A two-electron InSb quantum dot in a magnetic field

Two electrons move in a continuous plane with ħω₀ = 0.5 meV of parabolic confinement and a perpendicular field of 0.1 T. InSb is modelled by one band with m* = 0.014, dielectric constant 16.8 and |g*| = 51, taking 1 hartree = 27211.4 meV and μ_B = 0.057884 meV/T as exact. Is the ground state a singlet or a triplet?

Bounds on ε, on energies and on the fields at which levels change order are rounded outwards (lower ones down, upper ones up). Percentages come from the printed bounds.

In meV, ½ħω_c = 0.057884 × 0.1/0.014 = 0.413457, ħω = √(0.5² + 0.413457²) = 0.648804, and the effective hartree is 27211.4 × 0.014/16.8² = 1.34977. So the relative motion is p² + r²/4 + λ/r with λ = √(1.34977/0.648804) = 1.44236. If λ/r raises its lowest level of angular momentum m by ε, the energy is 0.648804(2 + m + ε) − 0.413457m, less 51 × 0.057884 × 0.1 = 0.29521 for the triplets of odd m. Only m ≥ 0 can win.

In the free state, Bazley gives ε ≥ min(λ/⟨r⟩, 2), and first order ε ≤ λ⟨r⟩/(2m + 1). The tangent 1/r ≥ 3/2a − r²/2a³ leaves an oscillator.
m | ⟨r⟩ | Bazley | a | tangent | first order
0 | √(π/2) | 1.150 | 1.7 | 1.2727 + 1(√0.4128 − 1), so 0.915 | 1.808
1 | (3/2)√(π/2) | 0.767 | 2.2 | 0.9834 + 2(√0.7291 − 1), so 0.691 | 0.904
2 | (15/8)√(π/2) | 0.613 | 2.6 | 0.8321 + 3(√0.8359 − 1), so 0.574 | 0.678

Now let f be that state times n powers of r. Rayleigh–Ritz gives upper bounds, and the inner projection λ/r ≥ λ|g⟩⟨g|r|g⟩⁻¹⟨g|, on the functions g = (free Hamiltonian − energy)f, gives lower ones.
m | at λ = 0 | simple bounds | n = 8
0 | 1.298 | [2.043, 2.471] | [2.16701, 2.16702]
1 | 1.238 | [1.735, 1.825] | [1.78487, 1.78488]
2 | 1.768 | [2.166, 2.209] | [2.19393, 2.19394]
The tangent at a = 2.9 puts m = 3 above 2.034 even with the Zeeman term, and rises by about 0.20 for each further m. So the ground state is the m = 1 triplet, with the m = 0 singlet 0.38213 to 0.38215 meV higher. The simple bounds already decide among the listed m.

The first five m have these energies at other fields, where a higher m may lie lower.
B (T) | ħω | λ | m = 0 | m = 1 | m = 2 | m = 3 | m = 4
0 | √(0.25 + 0²) = 0.5000 | 1.643 | [1.741, 1.742] | [1.976, 1.977] | [2.372, 2.373] | [2.814, 2.815] | [3.277, 3.278]
0.025 | √(0.25 + 0.1034²) = 0.5106 | 1.626 | [1.771, 1.772] | [1.836, 1.837] | [2.211, 2.212] | [2.486, 2.487] | [2.930, 2.931]
0.05 | √(0.25 + 0.20673²) = 0.54105 | 1.579 | [1.860, 1.861] | [1.765, 1.766] | [2.138, 2.139] | [2.264, 2.265] | [2.707, 2.708]
0.15 | √(0.25 + 0.6202²) = 0.7966 | 1.302 | [2.578, 2.579] | [1.936, 1.937] | [2.419, 2.420] | [2.078, 2.079] | [2.650, 2.651]
0.2 | √(0.25 + 0.8269²) = 0.9663 | 1.182 | [3.038, 3.039] | [2.157, 2.158] | [2.733, 2.734] | [2.200, 2.201] | [2.877, 2.878]
0.3 | √(0.25 + 1.240²) = 1.337 | 1.005 | [4.017, 4.018] | [2.687, 2.688] | [3.485, 3.486] | [2.598, 2.599] | [3.518, 3.519]

These selected pairs of levels provably change order:
m | n | between (T) | width/upper end | time
0 and 1 | 2 | 0.03453 and 0.03548 | 2.7% | 0.24 s
0 and 1 | 3 | 0.03489 and 0.03491 | 0.057% | 0.22 s
1 and 3 | 8 | 0.22786 and 0.22787 | 0.0044% | 0.27 s